Sums of squares for the gap of a 5-state chain with a matrix-product ground state

On an infinite chain with the states |0⟩, |1⟩, |2⟩, |3⟩, |4⟩, Ω has amplitudes ⋯A(s₁)A(s₂)⋯, where
A(0) = [[0,1,0], [0,0,1], [−1,0,0]]
A(1) = [[0,1,0], [0,0,−1], [1,0,0]]
A(2) = [[0,0,1], [−1,0,0], [0,1,0]]
A(3) = [[1,0,0], [0,−1,0], [0,0,−1]]
A(4) = [[0,0,1], [1,0,0], [0,1,0]]
In H = Σhᵢ, each h projects 2 adjacent sites on the kernel of their density matrix in Ω. Bound the bulk gap Δ.

All bounds are rounded outwards (lower ones down, upper ones up). The percentage width comes from the printed bounds, as does the percentage after “at least”, which is rounded down.

The entries of A(s₁)A(s₂) give the 2-site states that occur in Ω:
(1,1): −|02⟩ + |04⟩ − |12⟩ + |14⟩ − |20⟩ + |21⟩ + |33⟩ − |40⟩ + |41⟩
(1,2): −|03⟩ − |13⟩ + |22⟩ + |24⟩ + |30⟩ + |31⟩ + |42⟩ + |44⟩
(1,3): |00⟩ − |01⟩ + |10⟩ − |11⟩ − |23⟩ + |32⟩ + |34⟩ − |43⟩
(2,1): −|00⟩ + |01⟩ + |10⟩ − |11⟩ − |23⟩ + |32⟩ − |34⟩ + |43⟩
(2,2): |02⟩ + |04⟩ − |12⟩ − |14⟩ − |20⟩ − |21⟩ + |33⟩ + |40⟩ + |41⟩
(2,3): −|03⟩ + |13⟩ − |22⟩ − |24⟩ − |30⟩ + |31⟩ + |42⟩ + |44⟩
(3,1): −|03⟩ + |13⟩ − |22⟩ + |24⟩ + |30⟩ − |31⟩ − |42⟩ + |44⟩
(3,2): −|00⟩ − |01⟩ + |10⟩ + |11⟩ − |23⟩ − |32⟩ − |34⟩ − |43⟩
(3,3): −|02⟩ − |04⟩ + |12⟩ + |14⟩ + |20⟩ − |21⟩ + |33⟩ + |40⟩ − |41⟩
They span 9 of 25 dimensions. Products of length 2 span all 3×3 matrices and 3 sites have exactly 9 zero-energy states. So on any longer stretch those differ only by their end indices, and Ω is the infinite chain's only one. The range of h, split into the parts P that it does not mix, is the orthogonal complement, spanned by these orthogonal vectors (squared norms in brackets):
P₁: φ₁ = |00⟩ − |34⟩ (2); φ₂ = |01⟩ − |43⟩ (2); φ₃ = |10⟩ + |23⟩ (2); φ₄ = |11⟩ + |32⟩ (2); φ₅ = |00⟩ + |01⟩ + |10⟩ + |11⟩ − |23⟩ − |32⟩ + |34⟩ + |43⟩ (8)
P₂: φ₆ = |02⟩ + |14⟩ (2); φ₇ = |04⟩ + |12⟩ (2); φ₈ = |20⟩ + |41⟩ (2); φ₉ = |21⟩ + |40⟩ (2); φ₁₀ = |04⟩ − |12⟩ + |20⟩ − |41⟩ (4); φ₁₁ = 2|02⟩ − |04⟩ + |12⟩ − 2|14⟩ + |20⟩ + 2|21⟩ + 4|33⟩ − 2|40⟩ − |41⟩ (36)
P₃: φ₁₂ = |03⟩ + |44⟩ (2); φ₁₃ = |13⟩ + |22⟩ (2); φ₁₄ = |24⟩ − |30⟩ (2); φ₁₅ = |31⟩ − |42⟩ (2); φ₁₆ = |03⟩ + |13⟩ − |22⟩ + |24⟩ + |30⟩ + |31⟩ + |42⟩ − |44⟩ (8)

The transfer map E(X) = ΣA(s)XA(s)ᵀ is [[1,2,2], [2,1,2], [2,2,1]] on X₁₁,X₂₂,X₃₃, −1 on X₁₂ (likewise transposed) and [[−1,2], [−2,1]] on X₁₃,X₃₂ (likewise transposed). From (x + 1)⁴(x − 5)(x² + 3)² = 0 its top eigenvalue is λ = 5, with left eigenvector L = diag(1, 1, 1) and right R = diag(1, 1, 1). The next in modulus is 1.732e^(±0.50πi), so the correlation length is 0.943.

Upper bound. Superpose, with phases zˣ = e^(ikx), the states in which site x has B in place of A, where B(0) = 2e₂₁, B(1) = −2e₂₁, B(2) = e₁₁ − e₂₂, B(3) = e₂₃, B(4) = e₁₁ − e₂₂ in matrix units eᵢⱼ. A term of H feels only the copies with B under it, and each φ with N ≠ 0 contributes:
φ | N = ⟨φ|BA + zAB⟩ | tr(N†LNR)/‖φ‖²
φ₁ | ze₁₁ + (1−z)e₂₂ | 3/2 − cos k
φ₂ | (−1−2z)e₁₁ + e₂₂ − ze₃₃ | 7/2 + 2 cos k
φ₃ | (1+2z)e₁₁ − e₂₂ + ze₃₃ | 7/2 + 2 cos k
φ₄ | −ze₁₁ + (−1+z)e₂₂ | 3/2 − cos k
φ₆ | −2ze₁₂ | 2
φ₇ | −2ze₁₂ | 2
φ₈ | 2e₁₂ | 2
φ₉ | 2e₁₂ | 2
φ₁₀ | 2e₂₃ + 2ze₃₁ | 2
φ₁₁ | (2−4z)e₂₃ − 6ze₃₁ | 14/9 − (4/9) cos k
φ₁₂ | (1+z)e₁₃ + (1+z)e₂₁ − ze₃₂ | 5/2 + 2 cos k
φ₁₃ | (1+z)e₁₃ + (−1−z)e₂₁ − ze₃₂ | 5/2 + 2 cos k
φ₁₄ | e₁₃ + ze₂₁ − ze₃₂ | 3/2
φ₁₅ | −e₁₃ + ze₂₁ + ze₃₂ | 3/2
φ₁₆ | 2ze₁₃ | 1/2
The sum 541/18 + (50/9) cos k, over λ²tr(LR) = 75, is the energy per site: 541/1350 at k = π/2. Copies 0,1,2,3 sites apart overlap by 13/15, 7/75, −77/375, −7/625, and the Fourier sum of all overlaps is the squared norm per site, 4/3. So Δ ≤ 0.301. The single mode Σₓe^(ikx)(Oₓ − ⟨O⟩)Ω with O = |3⟩⟨0| and k = π gives 1.05. Optimizing B on 1, 2, 3 sites (36, 180, 900 parameters, 7 s) gives Δ ≤ 0.253, 0.235, 0.234 at k = π/2.

Lower bounds. Let εₘ be the least nonzero level of m consecutive terms with open ends. Terms more than 1 apart commute, so their products are ≥ 0, and ‖h‖ ≤ 1. Squaring the block and adding its translates, as Knabe did, then gives Δ ≥ (mεₘ − 1)/(m − 1), which no length below makes positive. More flexibly, a semidefinite program makes Σᵢⱼhᵢhⱼ/(m − |i − j|) − γΣhᵢ/m + Y⊗1 − 1⊗Y ≥ 0 on the block, where Y acts on the excited states of m − 1 terms, within each class of strings that they connect. Over all translates Y cancels and only distant products are missing, so H² ≥ γH and Δ ≥ γ.
m | largest matrix | εₘ ≥ | unknowns in Y | γ | seconds
2 | 42 | 0.2074 | 51 | fails (≈ −0.23) | 0.08
3 | 209 | 0.2496 | 2301 | 0.196 | 6

What mattered at m = 3. Each version of that inequality is limited by a worst block state (uncertified), whose products at distance 0, 1, … add up to about the best γ, in units of its energy. With Y = 0 it has 24, 52, 24% of its energy on successive terms (averaged over degenerate states), whereas Y forces equal shares.
version | % of its energy in the leading parts of h | products by distance | γ
Y = 0 | P₂: 54, P₁: 23, P₃: 23 | 1.000, −1.138, 0.048 | none
no products beyond distance 1 | P₂: 64, P₁: 18, P₃: 18 | 1.000, −1.121 | none
full | P₂: 42, P₁: 29, P₃: 29 | 1.000, −0.861, 0.057 | 0.196
The best trial state puts 29.6, 40.8, 29.6% of its energy in P₁, P₂, P₃ (averaged over 2 degenerate ones).

So 0.196 ≤ Δ ≤ 0.234, a width of 16% of the upper bound. The level ε₃ exceeds Δ by at least 6.6%. A ring of 6 sites has gap 0.278 (uncertified), but these bounds are for the infinite chain.